Free energy of a mixed-spin Heisenberg cluster of seven sites

Quantum spins a, c, d, e, f, g of size 1/2 and b of size 2 have H = ΣJ S·S′ = a·b + b·c + b·e + b·g − (a·c + c·d + d·f + e·f). With ħ and Boltzmann's constant 1, bound F = −T ln Z at T = 1.

Bounds are rounded outwards (lower ones down, upper ones up), and the gaps between them come from the printed numbers.

There are 2⁶ × 5 = 320 states. With X = S(S + 1) = 3/4 and 6, the means mₙ of Hⁿ over them are m₁ = 0, m₂ = ΣJ²XX′/3 = (4×(3/4)×6 + 4×(3/4)²)/3 = 27/4 and, with one triangle, abc, m₃ = (2/3)ΣΠ(JX) − ΣJ³XX′/6 = (2/3)(−27/8) − (63/4)/6 = −39/8. Exact integer traces give the next ones as 1809/16, −14919/64, 706947/256, −1239357/128.

Adding angular momenta, b·(a + c + e + g) ≥ −6, −c·(a + d) ≥ −1/2 and −f·(d + e) ≥ −1/2, so H ≥ −7. Likewise b·(a + c + e + g) ≤ 4, −c·(a + d) ≤ 1 and −f·(d + e) ≤ 1, so H ≤ 6.

Z/320 is the mean over the spectrum of φ(x) = exp(−x), whose derivatives alternate in sign. A Gauss, Radau or Lobatto rule replaces the spectrum by a few weighted nodes with the same first K moments. It fixes none, one or both of those two ends as nodes, and the others are the roots of an orthogonal polynomial. By Hermite's remainder it overestimates Z if it has a node at −7, and otherwise underestimates it.
K = 2: Radau gives (27/223) φ(−7) + (196/223) φ(27/28) ≈ 132.8 + 0.3, so F ≥ −10.660.
   Radau gives (16/19) φ(−9/8) + (3/19) φ(6) ≈ 2.594 + 0.0004, so F ≤ −6.721.
K = 3: Lobatto gives (93/1306) φ(−7) + 0.8383 φ(−5/94) + (103/1138) φ(6) ≈ 78.09 + 0.88 + 0.0002, so F ≥ −10.138.
   Gauss, from the roots of 36x² + 26x − 243, gives 0.431166 φ(−2.98416) + 0.5688 φ(2.262) ≈ 8.524 + 0.059, so F ≤ −7.918.
K = 4: Radau, from the roots of 2678x² − 2843x − 13470, gives 0.033465 φ(−7) + 0.54375 φ(−1.7739) + 0.4228 φ(2.836) ≈ 36.70 + 3.20 + 0.02, so F ≥ −9.456.
   Radau, from the roots of 806x² + 1947x − 3905, gives 0.29851 φ(−3.7185) + 0.6598 φ(1.303) + 0.04173 φ(6) ≈ 12.30 + 0.18 + 0.0001, so F ≤ −8.292.
K = 5: Lobatto, from the roots of 1920x² + 826x − 9505, gives 0.023933 φ(−7) + 0.42523 φ(−2.450) + 0.52653 φ(2.020) + 0.024303 φ(6) ≈ 26.25 + 4.93 + 0.07 + 6×10⁻⁵, so F ≥ −9.211.
   Gauss, from the roots of x³ + 1.8529x² − 15.412x − 7.6321, gives 0.14776 φ(−4.7560) + 0.5648 φ(−0.4750) + 0.2874 φ(3.378) ≈ 17.18 + 0.91 + 0.01, so F ≤ −8.664.
K = 6: Radau, from the roots of x³ − 0.535499x² − 12.8762x + 4.38127, gives 0.014954 φ(−7) + 0.24708 φ(−3.5005) + 0.5237 φ(0.3385) + 0.2143 φ(3.697) ≈ 16.40 + 8.19 + 0.37 + 0.01, so F ≥ −8.986.
   Radau, from the roots of x³ + 3.647508x² − 11.07668x − 16.32679, gives 0.104209 φ(−5.17778) + 0.49664 φ(−1.1684) + 0.3862 φ(2.699) + 0.01292 φ(6) ≈ 18.475 + 1.598 + 0.026 + 3×10⁻⁵, so F ≤ −8.768.

Twenty traces took 0.02 s. Gaps are relative to −T ln 320 − F, which is 3.11 at the last row's midpoint, and some odd K are skipped.
K | F ≥ | F ≤ | gap
6 | −8.986 | −8.768 | 7.0%
7 | −8.929 | −8.848 | 2.6%
8 | −8.891 | −8.865 | 0.84%
9 | −8.8838 | −8.8763 | 0.24%
10 | −8.8796 | −8.8777 | 0.061%
12 | −8.878840 | −8.878742 | 0.0032%
14 | −8.8788027 | −8.8787993 | 0.00011%
15 | −8.87880138 | −8.87880073 | 2.1×10⁻⁵%
For the lower bound at K = 6, the floor −6.71 from a certified diagonalization gives −8.956.

The susceptibility has χT = tr M²e^(−H/T)/Z, with M = ΣSᶻ. The same rules bound that trace, on the spectrum weighted by M², and it is divided by the opposite bound on Z. The mean of M² over all states is ΣX/3 = 7/2, that of M²H is (2/9)ΣJXX′ = 7/2, and higher powers of H give 361/16, 587/16, 20065/64, 51533/128. With K = 12:
T | F ≥ | F ≤ | χT ≥ | χT ≤
4 | −23.950 | −23.949 | 2.637 | 2.638
2 | −13.277 | −13.276 | 1.951 | 1.952
1 | −8.879 | −8.878 | 1.260 | 1.262
1/2 | −7.44 | −7.41 | 0.85 | 0.92
1/4 | −7.07 | −6.93 | 0.34 | 1.27